Testing seven moments of two qubits

X, Y, Z are Pauli matrices. Does any state have these means?
  (a) ⟨X₁⟩ = 0, ⟨X₂⟩ = 0.1, ⟨Z₁⟩ = 0, ⟨Z₂⟩ = 0.2, ⟨X₁Z₂⟩ = −0.8, ⟨Y₁Y₂⟩ = −1, ⟨Z₁X₂⟩ = 0.8
  (b) ⟨X₁⟩ = 0, ⟨X₂⟩ = −0.4, ⟨Z₁⟩ = 0.6, ⟨Z₂⟩ = 0, ⟨X₁Z₂⟩ = 0.8, ⟨Y₁Y₂⟩ = −0.8, ⟨Z₁X₂⟩ = −1
  (c) ⟨X₁⟩ = 0.8, ⟨X₂⟩ = 0, ⟨Z₁⟩ = −0.2, ⟨Z₂⟩ = −0.8, ⟨X₁Z₂⟩ = −1, ⟨Y₁Y₂⟩ = −0.6, ⟨Z₁X₂⟩ = 0.6
  (d) ⟨X₁⟩ = 0, ⟨X₂⟩ = 1, ⟨Z₁⟩ = −0.8, ⟨Z₂⟩ = 0, ⟨X₁Z₂⟩ = −0.6, ⟨Y₁Y₂⟩ = 0.6, ⟨Z₁X₂⟩ = −1

(a) For A = x₁·iY₁ + x₂·X₂ + x₃·X₁X₂ + x₄·iY₁X₂ + x₅·iY₂ with real x, every state has ⟨A†A⟩ = xᵀMx ≥ 0. Here Mᵢⱼ is the real part of ⟨Oᵢ†Oⱼ⟩, for the operators O in A:
  M₁₁ = 1; M₁₂ = 0; M₁₃ = −⟨Z₁X₂⟩; M₁₄ = ⟨X₂⟩; M₁₅ = ⟨Y₁Y₂⟩
  M₂₂ = 1; M₂₃ = ⟨X₁⟩; M₂₄ = 0; M₂₅ = −⟨Z₂⟩
  M₃₃ = 1; M₃₄ = −⟨Z₁⟩; M₃₅ = −⟨X₁Z₂⟩
  M₄₄ = 1; M₄₅ = 0
  M₅₅ = 1
With the given numbers, M = [[1, 0, −0.8, 0.1, −1], [0, 1, 0, 0, −0.2], [−0.8, 0, 1, 0, 0.8], [0.1, 0, 0, 1, 0], [−1, −0.2, 0.8, 0, 1]]. No principal 2 × 2 minor is negative. Completing squares,
  10xᵀMx = (2/5)(5x₂ − x₅)² + (1/10)(x₁ + 10x₄)² + (2/5)(−4x₁ + 5x₃ + 4x₅)² + (1/20)(−9x₁ + 8x₅)² − (11/20)x₁².

The squared forms are independent, so a negative coefficient makes xᵀMx negative for some x, and no state has these means. For example, A = 3iY₁ + X₂ + 3iY₂ demands 19 + 18⟨Y₁Y₂⟩ − 6⟨Z₂⟩ ≥ 0, but 19 + 18·(−1) − 6·0.2 = −0.2.

(b) With the given numbers, M = [[1, 0, 1, −0.4, −0.8], [0, 1, 0, 0, 0], [1, 0, 1, −0.6, −0.8], [−0.4, 0, −0.6, 1, 0], [−0.8, 0, −0.8, 0, 1]]. Completing squares,
  5xᵀMx = 5x₂² + (1/5)(−2x₁ − 3x₃ + 5x₄)² + (1/5)(−4x₁ − 4x₃ + 5x₅)² + (1/25)(5x₁ + 3x₃)² − (9/25)x₃².

No state has these means: A = iY₁ − 2X₁X₂ − iY₁X₂ − iY₂ demands 7 + 4⟨Z₁X₂⟩ − 2⟨X₂⟩ − 2⟨Y₁Y₂⟩ − 4⟨Z₁⟩ − 4⟨X₁Z₂⟩ ≥ 0, but 7 + 4·(−1) − 2·(−0.4) − 2·(−0.8) − 4·0.6 − 4·0.8 = −0.2.

(c) With the given numbers, M = [[1, 0, −0.6, 0, −0.6], [0, 1, 0.8, 0, 0.8], [−0.6, 0.8, 1, 0.2, 1], [0, 0, 0.2, 1, 0], [−0.6, 0.8, 1, 0, 1]]. Completing squares,
  5xᵀMx = (1/5)(x₃ + 5x₄)² + (1/5)(5x₁ − 3x₃ − 3x₅)² + (1/5)(5x₂ + 4x₃ + 4x₅)² − (1/5)x₃².

No state has these means: A = iY₁ − X₂ + 4X₁X₂ − iY₁X₂ − 2iY₂ demands 23 − 8⟨Z₁X₂⟩ − 2⟨X₂⟩ − 4⟨Y₁Y₂⟩ − 8⟨X₁⟩ − 4⟨Z₂⟩ + 8⟨Z₁⟩ + 16⟨X₁Z₂⟩ ≥ 0, but 23 − 8·0.6 − 4·(−0.6) − 8·0.8 − 4·(−0.8) + 8·(−0.2) + 16·(−1) = −0.2.

(d) With the given numbers, M = [[1, 0, 1, 1, 0.6], [0, 1, 0, 0, 0], [1, 0, 1, 0.8, 0.6], [1, 0, 0.8, 1, 0], [0.6, 0, 0.6, 0, 1]]. Completing squares,
  5xᵀMx = 5x₂² + (1/5)(5x₁ + 4x₃ + 5x₄)² + (1/5)(3x₁ + 3x₃ + 5x₅)² − (1/45)(9x₁ + 4x₃)² + (16/45)x₃².

No state has these means: A = iY₁ − iY₁X₂ − iY₂ demands 3 − 2⟨X₂⟩ − 2⟨Y₁Y₂⟩ ≥ 0, but 3 − 2 − 2·0.6 = −0.2.